Completing the square for H₅⁴⁺ as a crossed bow tie

Nucleus 1 (charge 1) is at (0,0,0); nuclei 2,3 (charge 1) are at height z = 1.5, 0.75 from the z axis, at azimuths 0° and 180°; nuclei 4,5 (charge 1) are at height z = −1.5, 0.75 from the z axis, at azimuths 90° and 270°. They are held fixed. An electron in ℝ³, at distances r₁, …, r₅ from them, has H = −½Δ − 1/r₁ − … − 1/r₅ in atomic units. We bound its ground energy E from below by an inequality that holds point by point.

Bounds are rounded outwards (lower ones down, upper ones up). Gaps, and the percentages of them closed, come from the printed numbers.

For any real vector field F, ‖∇ψ + Fψ‖² ≥ 0 shows that E is at least the infimum of W = V + ½div F − ½|F|², V being H's potential. With unit vectors uᵢ pointing away from the nuclei, div uᵢ = 2/rᵢ. So F = u₁ + u₂ + u₃ + u₄ + u₅ cancels V exactly, but reaches |F| = 5 far away and proves only E ≥ −12.5.

The point group D₂d makes the sites within {2–5} equivalent. The distances are
site | to 1 | to 2 | to 3 | to 4 | to 5
1 | 0 | 1.68 | 1.68 | 1.68 | 1.68
2 | 1.68 | 0 | 1.5 | 3.18 | 3.18

Keep those cusps but let F = Σ fᵢuᵢ weaken with tᵢ = rᵢ/(rᵢ + 2). Then V + ½div F = Σ [(fᵢ − Zᵢ)/rᵢ + ½uᵢ·∇fᵢ], Zᵢ being the charges. Tuning the coefficients, and then searching among round ones nearby, gives
f₁ = 1 − 0.5t₁ + 1.5t₁² + 2.5t₁(t₂+t₃+t₄+t₅),
f₂ = 1 − 2.5t₂ − 4t₂² + t₂t₁ + t₂t₃ + 0.5t₂(t₄+t₅),
and the others by symmetry. Far away every t is 1, so Σ fᵢ = 12 + 4×(−2.5) = 2 and W = −2. At some nearer points, in floating point, with W from the two rounded columns before it:
point | all tᵢ | all fᵢ | V + ½div F | ½F² | W
midway 2–3 | 0.43 0.27 0.27 0.61 0.61 | 2.95 0.38 0.38 −1.20 −1.20 | −2.574 | 0.193 | −2.767
midway 1–2 | 0.30 0.30 0.40 0.55 0.55 | 2.31 0.28 −0.20 −0.91 −0.91 | −2.615 | 0.130 | −2.745
midway 2–4 | 0.21 0.44 0.49 0.44 0.49 | 1.94 −0.38 −0.63 −0.38 −0.63 | −2.250 | 0.766 | −3.016
2 beyond 2, seen from the centroid | 0.65 0.50 0.60 0.72 0.72 | 5.41 −0.27 −0.82 −1.49 −1.49 | −1.059 | 1.127 | −2.186
At a nucleus W stays finite, but can depend on the direction of approach: −2.74 at 1 and −2.71 ± 0.16 at 2. The lowest value that a search finds is −3.067, at the distances 0.90, 2.4, 1.8, 1.6, 1.6 from the nuclei. Points prove nothing between them, so interval arithmetic covers space, up to symmetry, with about 100000 boxes, and proves W ≥ −3.07 in all of them and beyond. Hence E ≥ −3.07.

W is concave in the coefficients, so tuning them is a convex problem. The proved floors below come from unrounded coefficients, tuned with a penalty on their size and a margin far away to spare boxes; the last column is the optimum without those, on sample points and uncertified. If ten million boxes give no proof, the penalty is raised, and the table counts only the last try. Gaps are measured from the top of −2.8825 ≤ E ≤ −2.8810, which 18 Sturmian shells give in 2.4 s.
terms in fᵢ | coefficients | E ≥ | gap/(−E) | boxes | time | optimum
tᵢ | 2 | −4.11 | 43% | 2000 | 0.3 s | −4.09
up to tᵢ² | 4 | −3.48 | 21% | 100000 | 0.7 s | −3.47
up to tᵢ⁴ | 8 | −3.24 | 12% | 200000 | 1.0 s | −3.22
up to tᵢ², tᵢtⱼ | 8 | −2.99 | 3.8% | 400000 | 3.1 s | −2.98
up to tᵢ³, tᵢtⱼ | 10 | −2.961 | 2.8% | 1000000 | 6.6 s | −2.958
up to tᵢ⁴, tᵢtⱼ, tᵢ²tⱼ, tᵢtⱼ² | 20 | −2.906 | 0.87% | 9000000 | 46 s | −2.897

From the optimum −3.47, two more powers of tᵢ close 42% of the gap, and the products tᵢtⱼ instead close 83%. Leaving out one product and its symmetric partners lowers the optimum −2.98 to −3.05 for t₁t₂ (1.68 apart), −3.01 for t₂t₄ (3.18 apart) and −3.00 for t₂t₃ (1.5 apart).